The hyperfine ground state of an organic triplet with 16 nuclei

A spin 1, S₁, has H = Σ A S₁·I (model values, MHz) with 2 × ¹³C (I = 1/2, A = 40), 2 × ¹³C (I = 1/2, A = 30), 4 × ¹H (I = 1/2, A = 24), 1 × ¹H (I = 1/2, A = 12), 1 × ¹H (I = 1/2, A = 3), 4 × ¹H (I = 1/2, A = 1) and 2 × ¹H (I = 1/2, A = −50). Bound the lowest energy E₀.

Bounds are rounded outwards (lower ones down, upper ones up), term by term in the sums for δ. Errors come from the printed bounds.

E₀ is at least the sum of the minima of H's parts, and for spins a ≤ b a dot product lies between −a(b+1) and ab. Nucleus by nucleus, E₀ ≥ −2×40×(1/2)×(1 + 1) − 2×30×(1/2)×(1 + 1) − 4×24×(1/2)×(1 + 1) − 12×(1/2)×(1 + 1) − 3×(1/2)×(1 + 1) − 4×1×(1/2)×(1 + 1) − 2×50×1×(1/2) = −305.

Call the groups' total spins S₂ to S₈. A star of bonds has no sign problem, so by Perron–Frobenius the ground state has each at its largest size, K = 2×1/2 = 1 for S₂, 2×1/2 = 1 for S₃, 4×1/2 = 2 for S₄, 1/2 for S₅, 1/2 for S₆, 4×1/2 = 2 for S₇ and 2×1/2 = 1 for S₈. Lieb–Mattis gives its total spin, S = |1 + 1 + 2 + 1/2 + 1/2 + 2 − 1 − 1| = 5. The collinear state gives E₀ ≤ −1×(40×1 + 30×1 + 24×2 + 12×1/2 + 3×1/2 + 1×2 + 50×1) = −177.5, and group by group E₀ ≥ −40×1×(1 + 1) − 30×1×(1 + 1) − 24×1×(2 + 1) − 12×(1/2)×(1 + 1) − 3×(1/2)×(1 + 1) − 1×1×(2 + 1) − 50×1×1 = −280.

Slice the couplings into nested layers, each with one coupling to a sum of spins S(…):
  10 S₁·S₂ ≥ −10×1×(1 + 1) = −20
  6 S₁·S(2,3) ≥ −6×1×(2 + 1) = −18
  12 S₁·S(2,3,4) ≥ −12×1×(4 + 1) = −60
  9 S₁·S(2,3,4,5) ≥ −9×1×(9/2 + 1) = −49.5
  2 S₁·S(2…6) ≥ −2×1×(5 + 1) = −12
  S₁·S(2…7) ≥ −1×1×(7 + 1) = −8
  −50 S₁·S₈ ≥ −50×1×1 = −50
So E₀ ≥ −217.5.

The negative couplings give at least −50, and the positive ones can be treated better. Split S₁ into 2 spins 1/2, and minimize each alone. For spin 1/2 and A > 0 the ground state has every group up and the central spin down, mixed with single flip-flops. Its energy is −ΣAK/2 − δ, where the secular equation reads δ = Σ A²K/(2ΣAK + 2δ − A). Here 2ΣAK = 255 and A²K = 40²×1 = 1600, 30²×1 = 900, 24²×2 = 1152, 12²×1/2 = 72, 3²×1/2 = 4.5, 1²×2 = 2. The right side falls with δ, so upper and lower bounds alternate, starting from half the largest A:
  δ ≤ 20 gives δ ≥ 1600/255 + 900/265 + 1152/271 + 72/283 + 4.5/292 + 2/294 ≥ 6.27 + 3.39 + 4.25 + 0.25 + 0.01 + 0.006 = 14.176
  δ ≥ 14.176 gives δ ≤ 1600/243.352 + 900/253.352 + 1152/259.352 + 72/271.352 + 4.5/280.352 + 2/282.352 ≤ 6.58 + 3.56 + 4.45 + 0.27 + 0.02 + 0.008 = 14.888
  δ ≤ 14.888 gives δ ≥ 1600/244.776 + 900/254.776 + 1152/260.776 + 72/272.776 + 4.5/281.776 + 2/283.776 ≥ 6.536 + 3.532 + 4.417 + 0.263 + 0.015 + 0.007 = 14.77
  δ ≥ 14.77 gives δ ≤ 1600/244.54 + 900/254.54 + 1152/260.54 + 72/272.54 + 4.5/281.54 + 2/283.54 ≤ 6.543 + 3.536 + 4.422 + 0.265 + 0.016 + 0.008 = 14.79
So E₀ ≥ −50 − 2×(255/4 + 14.79) = −207.08.

From above, couple spins of sizes a and b to c (a ⊗ b → c), step by step. In a coupled state Sᵢ acts as gᵢS(X) (projection theorem), with g = 1 at first. Joining X to Y adds the energy G times the product S(X)·S(Y), where G = Σ A gᵢgⱼ over the bonds between them:
  Align S(1,8) to 2: g = 1/2, inner bonds −50×1 = −50.
  Align S(2,3,4,5) to 9/2: g = 1/9 for spin 1/2, 2/9 for spin 1 and 4/9 for spin 2.
  Align S(6,7) to 5/2: g = 1/5 for spin 1/2 and 4/5 for spin 2.
  S(1,8) with S(2,3,4,5), 2 ⊗ 9/2 → 5/2: product (8.75 − 6 − 24.75)/2 = −11, G = 40×(2/9)×(1/2) + 30×(2/9)×(1/2) + 24×(4/9)×(1/2) + 12×(1/9)×(1/2) = 124/9, energy −1364/9; g scales by (6 − 11)/8.75 = −4/7 and 11/7.
  S(1…5,8) with S(6,7), 5/2 ⊗ 5/2 → 5: product (30 − 8.75 − 8.75)/2 = 6.25, G = 3×(−2/7)×(1/5) + 1×(−2/7)×(4/5) = −0.4, energy −2.5.
So E₀ ≤ −50 − 1364/9 − 2.5 = −3673/18, with S = 5.

Diagonalizing 227 states certifies −206.13 ≤ E₀ ≤ −206.12 MHz. Measured from the upper end, and relative to the 28.62 that it gains below the collinear state, the errors are 345% for nuclei, 258% for groups, 40% for layers, 3.4% for δ and 7.2% for the coupled state. At total Sᶻ = 5, ⟨Sᶻ⟩ ≈ −0.720 for S₁, 0.820 for S₂, 0.866 for S₃, 1.793 for S₄, 0.481 for S₅, 0.498 for S₆, 1.999 for S₇ and −0.736 for S₈, which add up to it apart from rounding.